Casimir bounds for Fe₁₄ as a gyroelongated hexagonal bipyramid

Sites 1…12 are Fe³⁺ (s = 5/2); sites 13, 14 are Fe²⁺ (s = 2). H = Σ J Sᵢ·Sⱼ over 36 bonds (model values, cm⁻¹):
J = 50 on 1–7, 1–8, 2–8, 2–9, 3–9, 3–10, 4–10, 4–11, 5–11, 5–12, 6–7, 6–12
J = 20 on 1–2, 1–6, 2–3, 3–4, 4–5, 5–6, 7–8, 7–12, 8–9, 9–10, 10–11, 11–12
J = 6 on 1–13, 2–13, 3–13, 4–13, 5–13, 6–13, 7–14, 8–14, 9–14, 10–14, 11–14, 12–14
Bound E₀, the lowest of its 5.4×10¹⁰ energies, by splitting H into solvable pieces.

Bounds, including those in the coupled state's steps, are rounded outwards (lower ones down, upper ones up). Gaps, the slack and its shares come from the printed numbers.

If H is a sum of pieces, E₀ is at least the sum of their lowest eigenvalues. S(A) sums the spins on the sites A, so S(A)² = Σ s(s+1) + 2Σ Sᵢ·Sⱼ. Two such spins of sizes a and b, coupled to c (written a ⊗ b → c), have S(A)·S(B) = [c(c+1) − a(a+1) − b(b+1)]/2. Images are under the 24 symmetries generated by (2 6)(3 5)(7 8)(9 12)(10 11), (1 2 3 4 5 6)(7 8 9 10 11 12) and (1 7 6 12 5 11 4 10 3 9 2 8)(13 14).

Minimizing each bond, E₀ ≥ −12×20×(5/2)×(5/2 + 1) − 12×50×(5/2)×(5/2 + 1) − 12×6×2×(5/2 + 1) = −7854. That would need S₁₃·S(1…6) = −6×7 = −42, below its minimum −32.

A star is a site with some of its neighbours. A linear program shares the couplings among stars:
  6 S₁·S(2,6,7,8,13) ≥ −6×(5/2)×(12 + 1) = −195 [12 images]
  4 S₁·S(2,6,7,8) ≥ −4×(5/2)×(10 + 1) = −110 [12 images]
  15 S₁·S(7,8) ≥ −15×(5/2)×(5 + 1) = −225 [12 images]
Pairs in several pieces get their full J: 2×6 + 2×4 = 20 on 1–2; 2×15 + 2×6 + 2×4 = 50 on 1–7 (and pairs equivalent by symmetry). So E₀ ≥ −12×195 − 12×110 − 12×225 = −6360. No weights do better: ⟨Sᵢ·Sⱼ⟩ = −6.25 on 1–2; −7.5 on 1–7; −5 on 1–13 (and images) obeys all such inequalities at this energy. But it makes S(1,2,8)² = 26.25 + 2×(−6.25 − 2×7.5) = −16.25, below its minimum 0.75.

Adding triangles:
  S₁₃·S(1…6) ≥ −2×(15 + 1) = −32; likewise S₁₄·S(7…12)
  5 S₁·S(7,8,13) ≥ −5×(5/2)×(7 + 1) = −100 [12 images]
  10 S(1,2,8)² ≥ 10×(1/2)×(3/2) = 7.5 [12 images]
Pairs in several pieces get their full J: 2×20 + 2×5 = 50 on 1–7; 5 + 1 = 6 on 1–13 (and pairs equivalent by symmetry). Subtract the squares' s(s+1) terms, 360×8.75 = 3150. So E₀ ≥ −2×32 − 12×100 + 12×7.5 − 3150 = −4324. Bicliques such as S(1,2)·S(8,13) gain nothing.

S(A)², S(B)² and S(A)·S(B) commute, so mixed pieces are solvable too, bonded or not:
  4.6 S₁₃·S(1…6) + 0.45 S(1…6)² is least at 2 ⊗ 10 → 8: 4.6×(−22) + 0.45×110 = −51.7 [2 images]
  −1.2 S₁·S(2,6,9,12,14) + 0.4 S(2,6,9,12,14)² is least at 5/2 ⊗ 3 → 11/2: −1.2×7.5 + 0.4×12 = −4.2 [12 images]
  −0.8 S(1,2,8)·S(3,4,10) + 0.4 S(1,2,8)² + 0.4 S(3,4,10)² is least at 1/2 ⊗ 1/2 → 1: −0.8×0.25 + 0.4×0.75 + 0.4×0.75 = 0.4 [12 images]
  −0.8 S(1,3,5)·S(2,4,6) + 0.35 S(1,3,5)² + 0.35 S(2,4,6)² is least at 15/2 ⊗ 15/2 → 15: −0.8×56.25 + 0.35×63.75 + 0.35×63.75 = −0.375 [2 images]
  10.1 S(1,7)·S(6,8) + 10.2 S(1,7)² + 2 S(6,8)² is least at 2 ⊗ 5 → 3: 10.1×(−12) + 10.2×6 + 2×30 = 0 [12 images]
  −0.2 S₁₃·S(1,7,8) + 0.15 S(1,7,8)² is least at 2 ⊗ 1/2 → 5/2: −0.2×1 + 0.15×0.75 = −0.0875 [12 images]
  2 S₁·S(7,8) + 0.5 S(7,8)² is least at 5/2 ⊗ 5 → 5/2: 2×(−15) + 0.5×30 = −15 [12 images]
  −0.1 S₁·S₄ ≥ −0.1×(5/2)×(5/2) = −0.625; likewise S₂·S₅, S₃·S₆, S₇·S₁₀, S₈·S₁₁ and S₉·S₁₂
Pairs in several pieces get their full J: 2×10.1 + 1 + 0.9 + 2×0.8 + 0.3 − 2×0.8 − 2×1.2 = 20 on 1–2; 0.9 + 0.8 + 0.7 − 3×0.8 = 0 on 1–3; 0.9 + 2×0.8 − 0.1 − 3×0.8 = 0 on 1–4; 20.4 + 2×10.1 + 2×2 + 6×0.8 + 2×0.3 = 50 on 1–7; 4 − 2×0.8 − 2×1.2 = 0 on 1–9; 2×0.8 − 2×0.8 = 0 on 1–10; 4.6 + 2×0.8 − 0.2 = 6 on 1–13; 2×0.8 − 2×0.2 − 1.2 = 0 on 1–14 (and pairs equivalent by symmetry). Subtract the squares' s(s+1) terms, 4.8×6 + 367.8×8.75 = 3247.05. So E₀ ≥ −2×51.7 − 12×4.2 + 12×0.4 − 2×0.375 − 12×0.0875 − 12×15 − 6×0.625 − 3247.05 = −3581.6.

Any state's mean energy bounds E₀ from above. A collinear state with 7…13 down frustrates 1–2, 1–6, 2–3, 3–4, 4–5, 5–6, 7–8, 7–12, 8–9, 9–10, 10–11, 11–12 and gives −12×312.5 − 12×30 + 12×125 = −2610. In a coupled state Sᵢ acts as gᵢS(A) (projection theorem), with g = 1 at first. Joining A to B adds the energy K times the product S(A)·S(B), where K = Σ J gᵢgⱼ over the bonds between them:
  Align S(2,3) to 5: g = 1/2, inner bonds 20×6.25 = 125.
  Align S(5,6) to 5: g = 1/2, inner bonds 20×6.25 = 125.
  Align S(7,8) to 5: g = 1/2, inner bonds 20×6.25 = 125.
  Align S(10,11) to 5: g = 1/2, inner bonds 20×6.25 = 125.
  S(2,3) with S₉, 5 ⊗ 5/2 → 5/2: product (8.75 − 30 − 8.75)/2 = −15, K = 2×50×(1/2) = 50, energy −750; g scales by (30 − 15)/8.75 = 12/7 and −5/7.
  S₁ with S(7,8), 5/2 ⊗ 5 → 5/2: product (8.75 − 8.75 − 30)/2 = −15, K = 2×50×(1/2) = 50, energy −750; g scales by (8.75 − 15)/8.75 = −5/7 and 12/7.
  S₄ with S(10,11), 5/2 ⊗ 5 → 5/2: product (8.75 − 8.75 − 30)/2 = −15, K = 2×50×(1/2) = 50, energy −750; g scales by (8.75 − 15)/8.75 = −5/7 and 12/7.
  S(5,6) with S₁₂, 5 ⊗ 5/2 → 5/2: product (8.75 − 30 − 8.75)/2 = −15, K = 2×50×(1/2) = 50, energy −750; g scales by (30 − 15)/8.75 = 12/7 and −5/7.
  S(1,7,8) with S(4,10,11), 5/2 ⊗ 5/2 → 5: product (30 − 8.75 − 8.75)/2 = 6.25, K = 0, energy 0; g scales by 1/2 and 1/2.
  S(1,4,7,8,10,11) with S₁₃, 5 ⊗ 2 → 7: product (56 − 30 − 6)/2 = 10, K = 2×6×(−5/14) = −30/7, energy −300/7; g scales by (30 + 10)/56 = 5/7 and 2/7.
  S(1,4,7,8,10,11,13) with S(2,3,9), 7 ⊗ 5/2 → 9/2: product (24.75 − 56 − 8.75)/2 = −20, K = 2×20×(−25/98)×(6/7) + 2×50×(15/49)×(6/7) + 2×20×(−5/7)×(15/49) + 2×6×(2/7)×(6/7) = 4008/343, energy < −233.70; g scales by (56 − 20)/24.75 = 16/11 and −5/11.
  S(1,2,3,4,7…11,13) with S(5,6,12), 9/2 ⊗ 5/2 → 2: product (6 − 24.75 − 8.75)/2 = −13.75, K = 2×20×(−200/539)×(6/7) + 2×50×(240/539)×(6/7) + 2×20×(−5/7)×(240/539) + 2×6×(32/77)×(6/7) > 16.9965, energy < −233.70; g scales by (24.75 − 13.75)/6 = 11/6 and −5/6.
  S(1…13) with S₁₄, 2 ⊗ 2 → 0: product (0 − 6 − 6)/2 = −6, K = 4×6×(40/49) + 2×6×(25/42) = 1310/49, energy −7860/49.
So E₀ ≤ 4×125 − 4×750 − 300/7 − 2×233.70 − 7860/49 < −3170.6, with S = 0.

method | certified E₀ | relative gap to −3403.6
36 bonds | ≥ −7854.0 | 131%
+ 426 stars | ≥ −6360.0 | 87%
+ 24 triangles | ≥ −4324.0 | 27%
+ 36 bicliques | ≥ −4324.0 | 27%
70 pieces as above | ≥ −3581.6 | 5.2%
best mixed pieces found on pairs, ≤ 6 connected sites, stars or bicliques (0.2 s) | ≥ −3569.4 | 4.9%
SDP, ⟨O†O⟩ ≥ 0 for O linear in the spins (9 moments, <0.1 s) | ≥ −3804.7 | 12%
SDP, O quadratic (231 moments, 0.3 s) | ≥ −3439.7 | 1.1%
collinear | ≤ −2610.0 | 23%
coupled | ≤ −3170.6 | 6.8%
matrix-product state (80 multiplets kept, S = 0, 5 s) | ≤ −3403.6 | 0

Uncertified ⟨Sᵢ·Sⱼ⟩, averaged over images, in the matrix-product state (coupled state in brackets): 3.89 (5.00) on 1–2, −6.77 (−6.75) on 1–7, −3.84 (−4.46) on 1–13. The last split's slack, −3403.6 + 3581.6 = 178, divides among its pieces by how far their means in that state (from unrounded correlations) exceed their minima:
piece | mean | minimum | share with images
10.1 S(1,7)·S(6,8) + 10.2 S(1,7)² + 2 S(6,8)² | 7.6 | 0 | 51%
−0.8 S(1,2,8)·S(3,4,10) + 0.4 S(1,2,8)² + 0.4 S(3,4,10)² | 3.0 | 0.4 | 18%
−1.2 S₁·S(2,6,9,12,14) + 0.4 S(2,6,9,12,14)² | −2.6 | −4.2 | 11%
4.6 S₁₃·S(1…6) + 0.45 S(1…6)² | −44.1 | −51.7 | 9%
−0.8 S(1,3,5)·S(2,4,6) + 0.35 S(1,3,5)² + 0.35 S(2,4,6)² | 3.1 | −0.375 | 4%
2 S₁·S(7,8) + 0.5 S(7,8)² | −14.43 | −15 | 4%
−0.2 S₁₃·S(1,7,8) + 0.15 S(1,7,8)² | 0.37 | −0.0875 | 3%
−0.1 S₁·S₄ | −0.22 | −0.625 | 1%
Rounding makes the shares total 101%.